Nucleation of superconductivity in a film in a uniform magnetic field

The linearized Ginzburg–Landau operator H = −∂²/∂x² + (−i∂/∂y − A(x))² acts in the continuum strip, with ∂ψ/∂x = 0 at x = 0 and ψ = 0 at x = 4. The field B = A′ is 1 for 0 < x < 4, and A(0) = 0. Enclose E, the bottom of the spectrum.

Bounds are rounded outwards (lower ones down, upper ones up), and the least values of G and the parabolas' minima are rounded down. Gaps come from the printed numbers.

Here A = x. For ψ = e^(iky)f(x), the potential for f is (A − k)², with lowest level E(k).

From above, take f = 15 − 2x − x² on 0 < x < 3, and 0 elsewhere.
x | ∫f² | ∫f′² | ∫Af² | ∫A²f²
0 to 3 | 1503/5 | 84 | 2619/10 | 12069/35
The best k is ⟨A⟩ ≈ 0.87126, with energy 0.2794 + 1.1471 − 0.7591, so E ≤ 0.668.

At k = 0.8, for any continuous F, expanding ∫(f′ + Ff)² ≥ 0 bounds E(k) by the least of G = F′ − F² + (A − 0.8)².
x | F | G | least
0 to 0.25 | 0.2x | 0.84 − 1.6x + 0.96x² | 0.500
0.25 to 0.5 | −0.06 + 0.44x | 1.0764 − 1.5472x + 0.8064x² | 0.504
0.5 to 0.75 | −0.14 + 0.6x | 1.2204 − 1.432x + 0.64x² | 0.506
0.75 to 1 | −0.23 + 0.72x | 1.3071 − 1.2688x + 0.4816x² | 0.519
1 to 1.25 | −0.27 + 0.76x | 1.3271 − 1.1896x + 0.4224x² | 0.500
1.25 to 1.5 | −0.32 + 0.8x | 1.3376 − 1.088x + 0.36x² | 0.515
1.5 to 1.75 | −0.32 + 0.8x | 1.3376 − 1.088x + 0.36x² | 0.515
1.75 to 2 | −0.25 + 0.76x | 1.3375 − 1.22x + 0.4224x² | 0.496
2 to 2.25 | −0.09 + 0.68x | 1.3119 − 1.4776x + 0.5376x² | 0.507
2.25 to 2.5 | 0.36 + 0.48x | 0.9904 − 1.9456x + 0.7696x² | 0.508
2.5 to 2.75 | 1.46 + 0.04x | −1.4516 − 1.7168x + 0.9984x² | 0.496
2.75 to 3 | 3.88 − 0.84x | −15.2544 + 4.9184x + 0.2944x² | 0.497
3 to 3.25 | 8.8 − 2.48x | −79.28 + 42.048x − 5.1504x² | 0.510
3.25 to 3.5 | 16.86 − 4.96x | −288.5796 + 165.6512x − 23.6016x² | 0.494
3.5 to 3.75 | 17.14 − 5.04x | −298.1796 + 171.1712x − 24.4016x² | 0.564
3.75 to 4 | 10.09 − 3.16x | −104.3281 + 62.1688x − 8.9856x² | 0.577
The boundary term has the right sign, as F(0) = 0 ≥ 0, so E(0.8) ≥ 0.494, against an uncertified estimate of 0.591.

A ranges from 0 to 4, and beyond those k the potential only rises. In between, E(k) − k² is a minimum of functions linear in k, so it's concave and lies above its chords. Fine step potentials bound E(k) at each node:
k | E(k) ≥ | parabola below E back to the last node (rounded) | its minimum
0 | 0.999 | – | –
0.7 | 0.592 | k² − 1.2814k + 0.9990 | 0.588 at 0.64
0.81 | 0.591 | k² − 1.5191k + 1.1654 | 0.588 at 0.76
1 | 0.619 | k² − 1.6626k + 1.2816 | 0.590 at 0.83
1.3 | 0.720 | k² − 1.9633k + 1.5823 | 0.619 at 1
2 | 0.982 | k² − 2.9257k + 2.8334 | 0.693 at 1.46
4 | 2.999 | k² − 4.9915k + 6.9650 | 0.736 at 2.50
The weakest stretch, 0.7 to 0.81, gives E ≥ 0.588.

Finite elements at k = 0.768 give E ≤ 0.590184. Adding nodes where the bound is weakest, with each E(k) bounded to five places:
nodes | weakest k | lower | gap/max abs(B) | seconds
2 | 1.75 | −2.1 | 2.7 | 0.08
4 | 1.32 | 0.517 | 0.073 | 0.1
7 | 0.76 | 0.5889 | 0.0013 | 0.2
10 | 0.77 | 0.590083 | 1.0e-4 | 0.3
With 10 nodes, the parabolas stay above the unrounded upper bound outside [0.7, 0.78], so any minimizing k lies there.

At k = 0.768, ⟨x⟩ ≈ 0.77, ⟨(A − k)²⟩ ≈ 0.295 and E″ ≈ 1.2 (uncertified). The commutator bound H ≥ B ≥ 1 is false here, as it omits a boundary term.